Bounds on the spin states of a ligand-centred triangle of ions of spin 1/2, 1 and 1

The cluster has seven orbitals and nine electrons, with model parameters in eV:
- ion A: orbital d₁ at ε = −2; U = 4
- ions B and C: orbitals d₁ and d₂ at ε = −4.4; U = 4, J = 0.8
- ligand L: orbitals x and y at ε = 0; no interaction
Each atom has Σ εᵢnᵢ + U Σ nᵢ↑nᵢ↓, plus Kanamori's (U − 5J/2)nᵢnⱼ − 2J Sᵢ·Sⱼ + J(c†ᵢ↑c†ᵢ↓cⱼ↓cⱼ↑ + h.c.) for each pair of its orbitals. The hopping −t Σσ (c†ᵢσ cⱼσ + h.c.) has t = 0.6 for A(d₁)–L(x); t = −0.3 for B(d₁)–L(x) and C(d₁)–L(x); t = 0.52 for B(d₁)–L(y); t = −0.52 for C(d₁)–L(y).

E(S) is this finite model's lowest energy with total spin S, measured from −16.4 eV, the rounded minimum without hopping. Which spin is lowest, and how much of the Hilbert space does a proof need?

Bounds are rounded outwards (lower ones down, upper ones up, after a tiny safety margin that can shift even round values). Unless stated otherwise, differences and percentages come from the printed numbers.

Write n(s) for an atom with n electrons and spin s. The atomic multiplets used below are
- A: 0(0) at 0; 1(1/2) at −2; 2(0) at 0
- B and C: 1(1/2) at −4.4; 2(1) at −7.2; 2(0) at −5.6; 3(1/2) at −5.2
- L: 0 for any filling

Sort the states of spin S into classes by the multiplet on each atom, merging classes that differ by a symmetry of the bond pattern. If a state's parts have lengths xₖ, then ⟨H⟩ ≥ Σ fₖxₖ² − 2Σ τₖₗxₖxₗ, where fₖ is class k's atomic energy and τₖₗ, for l < k, is the norm of the hopping between two classes. So this comparison matrix's lowest eigenvalue bounds E(S) from below. H also conserves the parity of the electron count in each of {A(d₁), B(d₁), C(d₁), L(x), L(y)}, B(d₂) and C(d₂), so each parity sector can have its own matrix, and E(S) is at least the least of their bounds. Numerically a lowest state lies in (odd, odd, odd) for S = 1/2, 3/2 and 5/2. There the matrix has 22 classes for S = 1/2, 17 classes for S = 3/2 and five classes for S = 5/2, of which the table lists the main ones.

class | A B C L | f | τ to earlier rows, S = 1/2 | τ to earlier rows, S = 3/2 | τ to earlier rows, S = 5/2 | x² at the bound, S = 1/2 | true weight
1 | 1(1/2) 2(1) 2(1) 4(0) | 0 | – | – | – | 0.609 | 0.790
2 | 1(1/2) 2(1) 2(0) 4(0) | 1.6 | – | – | no such state | 0.024 | <10⁻⁵
3 | 1(1/2) 3(1/2) 2(1) 3(1/2) | 2 | 0.849 to 1, 0.600 to 2 | 0.849 to 1, 0.600 to 2 | 0.849 to 1 | 0.212 | 0.128
4 | 2(0) 2(1) 2(1) 3(1/2) | 2 | 0.600 to 1 | 0.600 to 1 | 0.600 to 1 | 0.068 | 0.063
5 | 1(1/2) 3(1/2) 2(0) 3(1/2) | 3.6 | 0.600 to 2 | 0.600 to 2 | no such state | 0.005 | 0.00007
6 | 2(0) 2(1) 2(0) 3(1/2) | 3.6 | 0.600 to 2 | 0.600 to 2 | no such state | 0.004 | 0.00007
7 | 0(0) 3(1/2) 2(1) 4(0) | 4 | 0.849 to 3 | 0.849 to 3 | no such state | 0.008 | 0.0008
8 | 1(1/2) 3(1/2) 3(1/2) 2(0) | 4 | 0.901 to 3, 0.520 to 5 | 0.901 to 3, 0.520 to 5 | no such state | 0.011 | 0.003
9 | 1(1/2) 3(1/2) 3(1/2) 2(1) | 4 | 0.735 to 3, 0.735 to 5 | 0.849 to 3, 0.600 to 5 | 0.849 to 3 | 0.009 | 0.002
10 | 2(0) 3(1/2) 2(1) 2(0) | 4 | 0.849 to 3, 0.812 to 4, 0.424 to 6 | 0.849 to 3, 0.894 to 4, 0.424 to 6 | no such state | 0.022 | 0.007
11 | 2(0) 3(1/2) 2(1) 2(1) | 4 | 0.600 to 3, 0.664 to 4, 0.520 to 6 | 0.600 to 3, 0.701 to 4, 0.520 to 6 | 0.600 to 3, 0.735 to 4 | 0.014 | 0.004
12 | 1(1/2) 3(1/2) 1(1/2) 4(0) | 4.8 | 0.735 to 3, 0.424 to 5 | 0.735 to 3, 0.424 to 5 | no such state | 0.005 | 0.0005
13 | 2(0) 2(1) 1(1/2) 4(0) | 4.8 | 0.794 to 4, 0.424 to 6 | 0.849 to 4, 0.424 to 6 | no such state | 0.002 | 0.0005
14 | 2(0) 3(1/2) 3(1/2) 1(1/2) | 6 | 0.600 to 8, 0.735 to 9, 0.697 to 10, 0.867 to 11 | 0.600 to 8, 0.735 to 9, 0.794 to 10, 0.735 to 11 | no such state | 0.003 | 0.0005
the rest | … | … | … | … | … | 0.004 | 0.0002

With their entries unrounded, the whole matrices' lowest eigenvalues are at least −0.7014, −0.7139 and −0.4917. Next, keep all states below a cut in f. Alone they give an upper bound. Keeping their coupling to the rest, whose own block is replaced by floors from its comparison matrix, gives a lower bound. For S = 1/2 the cuts keep 2, 34, 242 and 449 of 490 states. The last row is a verified diagonalization, and the others took 1.5 s in all.

method | E(1/2) | E(3/2) | E(5/2)
classes by charge alone | ≥ −0.9374 | ≥ −0.7856 | ≥ −0.4991
classes by multiplet | ≥ −0.8114 | ≥ −0.8116 | ≥ −0.4991
classes by multiplet and parity | ≥ −0.7014 | ≥ −0.7139 | ≥ −0.4917
cut at 1 eV | [−0.702, 0.001] | [−0.714, 0.001] | [−0.492, 0.001]
cut at 3 eV | [−0.619, −0.442] | [−0.552, −0.442] | [−0.4823, −0.4424]
cut at 6 eV | [−0.5099, −0.5058] | [−0.5059, −0.5022] | [−0.4823, −0.4822]
cut at 10 eV | [−0.5099, −0.5098] | [−0.5059, −0.5058] | [−0.4823, −0.4822]
all states | [−0.50987, −0.50986] | [−0.50587, −0.50586] | [−0.48226, −0.48225]

For S = 1/2 the multiplet bound in the sector shown misses the last row's upper end by 0.19154 eV, or 38% of |E(1/2)|, which measures the gain from hopping. Making the true state's couplings between classes all negative accounts for <0.1% of the unrounded slack; that part is interference around loops of classes. Finer classes needn't help: for S = 3/2, splitting the charge classes by multiplet lowers the bound. The ground state is a doublet, and the quartet is 3.99 to 4.01 meV higher. Given its upper bound, the rows down to the cut at 6 eV already exclude the other spins shown. Comparing the bounds by multiplet and parity with each other would wrongly favour S = 3/2.

With every hopping scaled, the bound by multiplet and parity and a numerical eigenvector give these brackets.

factor | E(1/2) | E(3/2) | E(5/2) | width/|E(1/2)|
0.25 | [−0.03442, −0.03362] | [−0.03450, −0.03360] | [−0.03356, −0.03349] | 2.4%
0.5 | [−0.146, −0.132] | [−0.147, −0.132] | [−0.13168, −0.13082] | 11%
1.5 | [−1.778, −1.086] | [−1.774, −1.073] | [−1.008, −0.977] | 64%
2 | [−3.227, −1.816] | [−3.084, −1.796] | [−1.616, −1.556] | 78%